Four estimates tested against bounds for Rydberg atoms with blockade on a graph of six sites and seven bonds

The bonds ⟨ij⟩ are 1–2, 2–3, 2–4, 2–5, 3–5, 4–5, 5–6. Each atom is 0 or 1 (excited, at energy δ), and bonded atoms are never both excited. Each allowed flip has amplitude −g. On which side of the lowest eigenvalue E₀ do the usual estimates from three moments of a state φ fall?
  (a) g = 1; δ = 1; φ is built from a configuration of lowest energy
  (b) g = 1; δ = 1 on sites 3, 4 and −4 elsewhere; φ is built from a configuration of lowest energy

Bounds are rounded outwards (lower ones down, upper ones up), while estimates and Ritz values are rounded to the nearest. Percentages come from the rounded numbers as printed.

(a) No off-diagonal element is positive, so by Perron–Frobenius some ground state is nonnegative and has every symmetry. Up to the site permutations (3 4) and (1 6)(2 5), the amplitudes (with their weights) are ψ₁ on 000000 (1), ψ₂ on 100000 (2), ψ₃ on 010000 (2), ψ₄ on 001000 (2), ψ₅ on 101000 (4), ψ₆ on 100010 (2), ψ₇ on 100001 (1), ψ₈ on 001100 (1), ψ₉ on 101100 (2), ψ₁₀ on 101001 (2), ψ₁₁ on 101101 (1). The weight w counts the configurations that share an amplitude. H is symmetric for the squared norm Σ wψ², and ⟨H⟩ = Σ wψ(Hψ)/Σ wψ². On the amplitudes, H acts as
  (Hψ)₁ = −2ψ₂ − 2ψ₃ − 2ψ₄
  (Hψ)₂ = −ψ₁ + ψ₂ − 2ψ₅ − ψ₆ − ψ₇
  (Hψ)₃ = −ψ₁ + ψ₃ − ψ₆
  (Hψ)₄ = −ψ₁ + ψ₄ − 2ψ₅ − ψ₈
  (Hψ)₅ = −ψ₂ − ψ₄ + 2ψ₅ − ψ₉ − ψ₁₀
  (Hψ)₆ = −ψ₂ − ψ₃ + 2ψ₆
  (Hψ)₇ = −2ψ₂ + 2ψ₇ − 2ψ₁₀
  (Hψ)₈ = −2ψ₄ + 2ψ₈ − 2ψ₉
  (Hψ)₉ = −2ψ₅ − ψ₈ + 3ψ₉ − ψ₁₁
  (Hψ)₁₀ = −2ψ₅ − ψ₇ + 3ψ₁₀ − ψ₁₁
  (Hψ)₁₁ = −2ψ₉ − 2ψ₁₀ + 4ψ₁₁

φ = (1, 0, 0, 0, 0, 0, 0, 0, 0, 0, 0) has Hφ = (0, −1, −1, −1, 0, 0, 0, 0, 0, 0, 0) and H²φ = (6, −1, −1, −1, 2, 2, 2, 2, 0, 0, 0). Its means of H, H² and H³ are 0, 6, 6, so its energy is η = 0, with variance σ² = 6 and third central moment κ = 6. In the span of φ and Hφ, the Ritz values are η + y ± √(y² + σ²) with y = κ/(2σ²), here 1/2 ± √(1/4 + 6) ≈ −2.000, 3.000, and φ's squared overlap with the lower state is p = [1 + y/√(y² + σ²)]/2 ≈ 0.600.

For any positive ψ, the lowest level is a weighted average of the entry-by-entry ratios Hψ/ψ, as the overlap of ψ with that nonnegative ground state shows. So the least ratio is a lower bound (Barta), while ⟨H⟩ is an upper bound. ψ = (56, 32, 18, 28, 17, 11, 18, 16, 10, 11, 7) gives Hψ = (−156, −87, −49, −78, −47, −28, −50, −44, −27, −26, −14), with ratios of about −2.79, −2.72, −2.72, −2.79, −2.76, −2.55, −2.78, −2.75, −2.7, −2.36, −2. The least gives E₀ ≥ −39/14 ≥ −2.7858, and ⟨H⟩ = (−8736 − 5568 − 1764 − 4368 − 3196 − 616 − 900 − 704 − 540 − 572 − 98)/(3136 + 2048 + 648 + 1568 + 1156 + 242 + 324 + 256 + 200 + 242 + 49) ≤ −2.7421.

Hence −2.7858 ≤ E₀ ≤ −2.7421, a gap of 1.6% of the trial energy's depth below the best unsymmetrized configuration (at 0). Numerically (uncertified) E₀ ≈ −2.7443, so the lower bound has 95% of the slack.

Set against that enclosure, the estimates from φ (with the Ritz values and p unrounded) are
  Weinstein, η − σ: −2.449, above E₀
  Temple, η − σ²/(β − η) with the upper Ritz value for β: −2.000, above E₀
  Davidson, which multiplies the lower Ritz value's gain on η by 2 − p: −2.800, below E₀
  connected moments, η − σ⁴/κ: −6.000, below E₀
Temple's formula has returned the lower Ritz value, an upper bound: it needs a β that is at most the second level. Weinstein's interval η ± σ always holds some level, but here not the lowest.

(b) Now
  (Hψ)₁ = −2ψ₂ − 2ψ₃ − 2ψ₄
  (Hψ)₂ = −ψ₁ − 4ψ₂ − 2ψ₅ − ψ₆ − ψ₇
  (Hψ)₃ = −ψ₁ − 4ψ₃ − ψ₆
  (Hψ)₄ = −ψ₁ + ψ₄ − 2ψ₅ − ψ₈
  (Hψ)₅ = −ψ₂ − ψ₄ − 3ψ₅ − ψ₉ − ψ₁₀
  (Hψ)₆ = −ψ₂ − ψ₃ − 8ψ₆
  (Hψ)₇ = −2ψ₂ − 8ψ₇ − 2ψ₁₀
  (Hψ)₈ = −2ψ₄ + 2ψ₈ − 2ψ₉
  (Hψ)₉ = −2ψ₅ − ψ₈ − 2ψ₉ − ψ₁₁
  (Hψ)₁₀ = −2ψ₅ − ψ₇ − 7ψ₁₀ − ψ₁₁
  (Hψ)₁₁ = −2ψ₉ − 2ψ₁₀ − 6ψ₁₁

φ = (0, 0, 0, 0, 0, 1, 0, 0, 0, 0, 0) has Hφ = (0, −1, −1, 0, 0, −8, 0, 0, 0, 0, 0) and H²φ = (4, 12, 12, 0, 1, 66, 2, 0, 0, 0, 0). Its means of H, H² and H³ are −16/2, 132/2, −1104/2, so η = −8, with σ² = 2 and κ = 8. The Ritz values are −6 ± √(4 + 2) ≈ −8.449, −3.551, and p ≈ 0.908.

ψ = (5, 16, 3, 3, 9, 11, 57, 2, 6, 35, 22) gives Hψ = (−44, −155, −28, −22, −87, −107, −558, −14, −54, −342, −214), with ratios of about −8.8, −9.69, −9.33, −7.33, −9.67, −9.73, −9.79, −7, −9, −9.77, −9.73. The least gives E₀ ≥ −186/19 ≥ −9.7895, and ⟨H⟩ = (−220 − 4960 − 168 − 132 − 3132 − 2354 − 31806 − 28 − 648 − 23940 − 4708)/(25 + 512 + 18 + 18 + 324 + 242 + 3249 + 4 + 72 + 2450 + 484) ≤ −9.7453.

Hence −9.7895 ≤ E₀ ≤ −9.7453, a gap of 2.5% of the trial energy's depth below the best unsymmetrized configuration (at −8). Numerically E₀ ≈ −9.7501, so the lower bound has 89% of the slack.

Set against that enclosure, the estimates from φ (with the Ritz values and p unrounded) are
  Weinstein: −9.414, above E₀
  Temple: −8.449, above E₀
  Davidson: −8.491, above E₀
  connected moments: −8.500, above E₀